Weighted cluster bounds for the mass-imbalanced Hubbard model on the tetragonal lattice at n = 1

Spin-½ electrons move on an infinite three-dimensional lattice. The bond vectors, in the lattice basis, are of two types:
  α (in the layers): (1,0,0), (0,1,0), with t↑ = 1, t↓ = 0.4
  β (between layers): (0,0,1), with t↑ = 0.3, t↓ = 0.12
Each site has six bonds.

  H = Σ_bonds [−t↑ T↑_ij − t↓ T↓_ij] + Σ_sites (U/2) q_i²,

with T↑_ij = c†_i↑ c_j↑ + h.c., T↓_ij = c†_i↓ c_j↓ + h.c. and q_i = n_i − 1. Here U = 1. There is n = 1 electron per site, with any magnetization, and e is the ground-state energy per site. How well do clusters of 2 to 8 sites bound e from below?

Bounds are rounded outwards (lower ones down, upper ones up), and levels are rounded down unless marked “about”. Unless stated otherwise, gaps and percentages come from the printed numbers.

Single bonds. Sharing each site's terms equally among its bonds writes H as a sum of two-site operators h.
  α, 2 per cell: h = −T↑_12 − 0.4 T↓_12 + (1/12)(q_1² + q_2²). With N = 0 to 4 electrons the lowest levels are 1/6, −11/12, −1.3192, −11/12 and 1/6.
  β, 1 per cell: h = −0.3 T↑_12 − 0.12 T↓_12 + (1/12)(q_1² + q_2²). The levels are 1/6, −13/60, −0.3449, −13/60 and 1/6.
The minima add, so e ≥ 2 × (−1.3192) − 0.3449 = −2.9833.

Upper bounds come from trial states. Uncorrelated sites, filled at random so as to minimize just the on-site terms, have energy 0. A Hartree–Fock state with no appreciable local spins and about equal densities on all sites gives e ≤ −0.9153. Separate rods holding 5/9 of the bonds, in matrix-product states of bond dimension 50, give e ≤ −0.7819. A gap is the distance from a lower bound to −0.9153, relative to the energy 0.9153 gained over the uncorrelated sites.

Anderson's clusters. Averaging a ground state over the lattice's symmetries keeps its energy and gives equivalent terms equal means. So if a cluster operator h has the same total coefficient, for each type of term, as one cell of H − μ Σ q_i, then e = ⟨h⟩, which is at least the lowest level λ of h over all sectors of particle number and Sᶻ. Each bound has its own best μ, and a cluster's means refer to a mixture of the lowest states of h with the right density. The table gives the lower bound on e when each total is shared equally, and when the shares are optimized. Sites are named by position, so 100 is the site at (1,0,0).
row | sites | shape | bonds | largest sector | equal weights | optimized | gap | seconds
(a) | 000 001 010 | path | 1α 1β | 9 | −2.6664 | −2.5922 | 183% | <0.1
(b) | 000 001 010 011 | 4-ring | 2α 2β | 36 | −2.5613 | −2.5613 | 180% | <0.1
(c) | 000 001 010 100 | star | 2α 1β | 36 | −1.8707 | −1.7894 | 95% | 0.1
(d) | 000 001 010 100 110 | 4-ring, one dangling site | 4α 1β | 100 | −1.5133 | −1.4688 | 60% | 0.3
(e) | 001 010 011 021 111 | star | 3α 1β | 100 | −1.5396 | −1.4389 | 57% | 0.2
(f) | 000 001 010 011 100 110 | two 4-rings | 5α 2β | 400 | −1.5360 | −1.4011 | 53% | 0.8
(g) | 011 101 110 111 121 211 | star | 4α 1β | 400 | −1.3493 | −1.2329 | 35% | 0.8
(h) | 001 010 011 021 101 111 121 | two 4-rings, one dangling site | 7α 1β | 1225 | −1.5149 | −1.3788 | 51% | 3
(i) | 011 101 110 111 112 121 211 | star | 4α 2β | 1225 | −1.3349 | −1.2029 | 31% | 3
(j) | 000 001 010 011 100 101 110 111 | six 4-rings | 8α 4β | 4900 | −1.3783 | −1.3783 | 51% | 5
(k) | 011 021 101 110 111 112 121 211 | 4-ring, four dangling sites | 6α 2β | 4900 | −1.3806 | −1.2029 | 31% | 25
With equal weights (f), (h), (j) and (k) each lose to some smaller cluster. Optimized, (g) with 6 sites beats every equal-weight row. At equal size, optimized (c) beats (b), (e) beats (d), (g) beats (f), (i) beats (h) and (k) beats (j) despite having fewer bonds.

Number the sites as listed, from 1. Row (a) has bonds α 13, β 12. Its optimized weights, at μ = 0, round to
  h = −0.8 T↓_13 − 0.12 T↓_12 − 2 T↑_13 − 0.3 T↑_12 + 0.32 q_1² + 0.18 q_3².
With 0, 1, 2, … electrons the lowest levels are about 0.50, −1.77, −2.592, −2.592, −2.592, −1.77, 0.50. The proved minimum gives e ≥ −2.5923. A separate certificate, not shown, has less rounded coefficients, and its own minimum over all particle numbers gives −2.5922.

Row (f) has bonds α 13 15 24 36 56, β 12 34. Its optimized weights, at μ = 0, round to
  h = −0.24 T↓_13 − 0.34(T↓_15 + T↓_36)/2 − 0.05 T↓_24 − 0.17 T↓_56 − 0.12(T↓_12 + T↓_34)/2 − 0.59 T↑_13 − 0.88(T↑_15 + T↑_36)/2 − 0.11 T↑_24 − 0.42 T↑_56 − 0.3(T↑_12 + T↑_34)/2 + 0.31(q_1² + q_3²)/2 + 0.01(q_2² + q_4²)/2 + 0.18(q_5² + q_6²)/2.
The levels are about 0.50, −0.60, −1.05, −1.25, −1.35, −1.390, −1.401, −1.390, −1.35, −1.25, −1.05, −0.60, 0.50. The proved minimum gives e ≥ −1.4012. A separate certificate with less rounded coefficients gives −1.4011.

Row (g) has bonds α 14 24 45 46, β 34. Its optimized weights, at μ = 0, round to
  h = −0.8(T↓_14 + T↓_24 + T↓_45 + T↓_46)/4 − 0.12 T↓_34 − 2(T↑_14 + T↑_24 + T↑_45 + T↑_46)/4 − 0.3 T↑_34 + 0.5 q_4².
The levels are about 0.50, −0.82, −1.233, −1.233, −1.233, −1.233, −1.233, −1.233, −1.233, −1.233, −1.233, −0.82, 0.50. The proved minimum gives e ≥ −1.2329.

Row (i) has bonds α 14 24 46 47, β 34 45. In its certificate, at μ = 0, h is the sum over rows of the coefficient times the average of the operators.
operators | equal share | mean at equal shares (uncertified) | optimized coefficient, rounded
q_i², total 0.5:
  q_1², q_2², q_6², q_7² | 4/7 | 0.20 | 0
  q_3², q_5² | 2/7 | 0.02 | 0
  q_4² | 1/7 | 0.48 | 0.5
The terms that leave no choice add −2(T↑_14 + T↑_24 + T↑_46 + T↑_47)/4 − 0.8(T↓_14 + T↓_24 + T↓_46 + T↓_47)/4 − 0.3(T↑_34 + T↑_45)/2 − 0.12(T↓_34 + T↓_45)/2.
The levels are about 0.50, −0.80, −1.203, −1.203, −1.203, −1.203, −1.203, −1.203, −1.203, −1.203, −1.203, −1.203, −1.203, −0.80, 0.50. The proved minimum gives e ≥ −1.2029. Equal weights let ⟨q_4²⟩ exceed ⟨q_3²⟩ by 0.46, and the optimum brings both to about 0.41.

Reweighting (i) gains 0.1320, or 31% of its gap at equal weights. By the unrounded bounds of separate runs, reweighting only q_i² gives over 99% of that gain and only q_i gives under 1%.

The gap 0.2876 of (i) splits among the terms of H by the difference of their uncertified means:
term | coefficient per site | mean in the bound | in the best trial state | part of the gap
T↑_ij on α bonds | −2 | 0.482 | 0.396 | 0.172
T↓_ij on α bonds | −0.8 | 0.482 | 0.396 | 0.069
T↑_ij on β bonds | −0.3 | 0.145 | 0.135 | 0.003
T↓_ij on β bonds | −0.12 | 0.145 | 0.134 | 0.001
q_i² | 0.5 | 0.414 | 0.500 | 0.043

Result: −1.2029 ≤ e ≤ −0.9153, a gap of 31%. The lower bound comes from row (i), as worked above.